Order of two Bloch levels at A in a hexagonal lattice with space group P6̄m2

A particle in the infinite continuum has H = −∇² + V, with

V = −0.4 C₁ − 0.4 C₂
C₁ = sin x − sin y − sin(x − y)
C₂ = [cos x + cos y + cos(x − y)] cos z

The coordinates are the phases bᵢ·r of the cell's reciprocal basis, so ∇² = ∂x² + ∂x∂y + ∂y² + 1.5∂z², with energies in units of ħ²b₁²/2m. Reciprocal vectors G = (h, j, l) have integer entries, and |G|² = h² + hj + j² + 1.5l².

At Bloch vector k = (0, 0, 1/2), sector A is even under (x, y, z) → (−y, −x, z) and (−x + y, −x, −z). Sector B is even under (−x + y, y, z), and odd under (x, x − y, −z). Bound their lowest levels, E_A and E_B, and Δ = E_B − E_A.

Bounds are rounded outwards (lower ones down, upper ones up). Percentages and bounds on Δ come from the printed numbers.

Term by term V ≥ −(0.4×3 + 0.4×3) = −2.4, and subdividing the cell proves V ≥ v = −1.64.

Sector A has symmetrized waves of kinetic energy 0.375, 1.375, 1.375, …, of which nine are needed.

function | kinetic energy t | mean square
f₁ = cos(z/2) | 0.375 | 1/2
f₂ = [cos x + cos y + cos(x − y)] cos(z/2) | 1.375 | 3/4
f₃ = [sin x − sin y − sin(x − y)] cos(z/2) | 1.375 | 3/4
f₄ = [cos(2x − y) + cos(x − 2y) + cos(x + y)] cos(z/2) | 3.375 | 3/4
f₅ = [cos 2x + cos 2y + cos(2x − 2y)] cos(z/2) | 4.375 | 3/4
f₆ = [sin 2x − sin 2y − sin(2x − 2y)] cos(z/2) | 4.375 | 3/4
f₇ = [cos x + cos y + cos(x − y)] cos(3z/2) | 4.375 | 3/4
f₈ = [sin x − sin y − sin(x − y)] cos(3z/2) | 4.375 | 3/4
f₉ = [sin 2x − sin 2y − sin(2x − 2y)] cos(3z/2) | 7.375 | 3/4

C₁f₁ = f₃
C₂f₁ = (1/2) f₂ + (1/2) f₇
Vf₁ = −0.2 f₂ − 0.4 f₃ − 0.2 f₇
C₁f₃ = (3/2) f₁ − f₂ + f₄ − (1/2) f₅
C₂f₃ = −(1/2) f₃ + (1/4) f₆ − (1/2) f₈ + (1/4) f₉
Vf₃ = −0.6 f₁ + 0.4 f₂ + 0.2 f₃ − 0.4 f₄ + 0.2 f₅ − 0.1 f₆ + 0.2 f₈ − 0.1 f₉

So f₁ has energy θ = 0.375, and squared couplings (after normalization) w₂ = 0.2²×(3/2) = 0.06, w₃ = 0.4²×(3/2) = 0.24 and w₇ = 0.2²×(3/2) = 0.06. Orthogonal to f₁ and f₃, H ≥ t + v ≥ 1.375 − 1.64 = −0.265. So E = −0.384 is a lower bound if the Schur complement of H − E on f₁ and f₃ is nonnegative. Each other function lowers that by at most the product of its couplings over t + v − E, which leaves 1/2 × [[a, b], [b, c]], with
a = 0.759 − 0.06/0.119 − 0.06/3.119 ≥ 0.2355
c = 2.9385 − 0.24/0.119 − 0.24/2.119 − 0.135/3.119 − 0.015/6.119 ≥ 0.7626
|b| = |−0.6 + 0.12/0.119| ≤ 0.4085
As a > 0 and ac ≥ b², E_A ≥ −0.384. From above, f₁ + u f₃ has energy (0.375 − 1.2 u + 2.3625 u²)/(1 + 1.5 u²), and u = 0.29 gives E_A ≤ 0.201.

Sector B starts at t = 0.375, 1.375, 1.375, …, of which nine are needed.

function | t | mean square
g₁ = sin(z/2) | 0.375 | 1/2
g₂ = [sin x − sin y − sin(x − y)] sin(z/2) | 1.375 | 3/4
g₃ = [cos x + cos y + cos(x − y)] sin(z/2) | 1.375 | 3/4
g₄ = [cos(2x − y) + cos(x − 2y) + cos(x + y)] sin(z/2) | 3.375 | 3/4
g₅ = [sin 2x − sin 2y − sin(2x − 2y)] sin(z/2) | 4.375 | 3/4
g₆ = [cos 2x + cos 2y + cos(2x − 2y)] sin(z/2) | 4.375 | 3/4
g₇ = [sin x − sin y − sin(x − y)] sin(3z/2) | 4.375 | 3/4
g₈ = [cos x + cos y + cos(x − y)] sin(3z/2) | 4.375 | 3/4
g₉ = [sin 2x − sin 2y − sin(2x − 2y)] sin(3z/2) | 7.375 | 3/4

C₁g₁ = g₂
C₂g₁ = −(1/2) g₃ + (1/2) g₈
Vg₁ = −0.4 g₂ + 0.2 g₃ − 0.2 g₈
C₁g₂ = (3/2) g₁ − g₃ + g₄ − (1/2) g₆
C₂g₂ = (1/2) g₂ − (1/4) g₅ − (1/2) g₇ + (1/4) g₉
Vg₂ = −0.6 g₁ − 0.2 g₂ + 0.4 g₃ − 0.4 g₄ + 0.1 g₅ + 0.2 g₆ + 0.2 g₇ − 0.1 g₉

Here θ = 0.375, and w₂ = 0.4²×(3/2) = 0.24, w₃ = 0.2²×(3/2) = 0.06 and w₈ = 0.2²×(3/2) = 0.06. Keeping g₁ and g₂, with E = −0.543 below 1.375 − 1.64:
a = 0.918 − 0.06/0.278 − 0.06/3.278 ≥ 0.6838
c = 2.577 − 0.24/0.278 − 0.24/2.278 − 0.135/3.278 − 0.015/6.278 ≥ 1.5647
|b| = |−0.6 − 0.12/0.278| ≤ 1.0317
As a > 0 and ac ≥ b², E_B ≥ −0.543. From above, g₁ + u g₂ has energy (0.375 − 1.2 u + 1.7625 u²)/(1 + 1.5 u²), and u = 0.39 gives E_B ≤ 0.143.

So far −0.744 ≤ Δ ≤ 0.527, which leaves the order open. Now let P project on a sector's n functions of least kinetic energy, listed above or not. Ritz's upper bound ignores the rest. Schur's lower bound keeps the couplings to them, but lowers V to −1.64 among them. Aronszajn's lowers W = V + 1.64 ≥ 0 to WP(PWP)⁻¹PW, and also bounds the second level, which Temple's inequality needs.

sector | n | Ritz (upper) | Schur | Aronszajn | Temple | (upper − best lower)/splitting | time
A | 1 | 0.38 | −0.59 | −0.45 | no bound | 522% | 6 ms
A | 3 | 0.190 | 0.145 | 0.148 | 0.039 | 26% | 5 ms
A | 9 | 0.16366 | 0.16296 | 0.16297 | 0.15798 | 0.43% | 6 ms
A | 21 | 0.163139 | 0.163114 | 0.163114 | 0.162769 | 0.016% | 7 ms
A | 49 | 0.16311758 | 0.16311756 | 0.16311756 | 0.16311724 | 1.3×10⁻⁵% | 10 ms
B | 1 | 0.38 | −0.59 | −0.45 | no bound | 522% | 5 ms
B | 3 | 0.039 | −0.016 | −0.010 | −0.072 | 31% | 5 ms
B | 9 | 0.0055 | 0.0036 | 0.0037 | −0.0029 | 1.1% | 5 ms
B | 21 | 0.003976 | 0.003964 | 0.003964 | 0.003867 | 0.0075% | 6 ms
B | 49 | 0.00396546 | 0.00396545 | 0.00396545 | 0.00396539 | 6.3×10⁻⁶% | 9 ms

Hence −0.15915213 ≤ Δ ≤ −0.15915210, and B is lower. Among all the levels at this k (uncertified), E_A is band 2 and E_B is band 1.

First-order perturbation theory gives Δ = 0, missing the splitting. Second order gives 0.375 − 0.3/1 − 0.06/4 ≈ 0.060 for A, which is provably too low, by about 65% of |Δ|. For B it gives 0.375 − 0.3/1 − 0.06/4 ≈ 0.060, which is provably too high, by about 35% of |Δ|.

Against E_B ≈ 0.003965, at n = 9 the Ritz value, 0.005452, is 0.001487 too high and the Schur bound, 0.003634, is 0.000331 too low. The omitted part of the state has mean kinetic energy 6.9 and mean potential −0.5 (uncertified), where the bound assumes −1.64. Giving every omitted function the least of their kinetic energies, 6.375, makes the Schur bound 0.003427, which multiplies its error by 1.6. Using the floor −2.4 instead makes the Schur bound 0.003316, which multiplies its error by 2.0.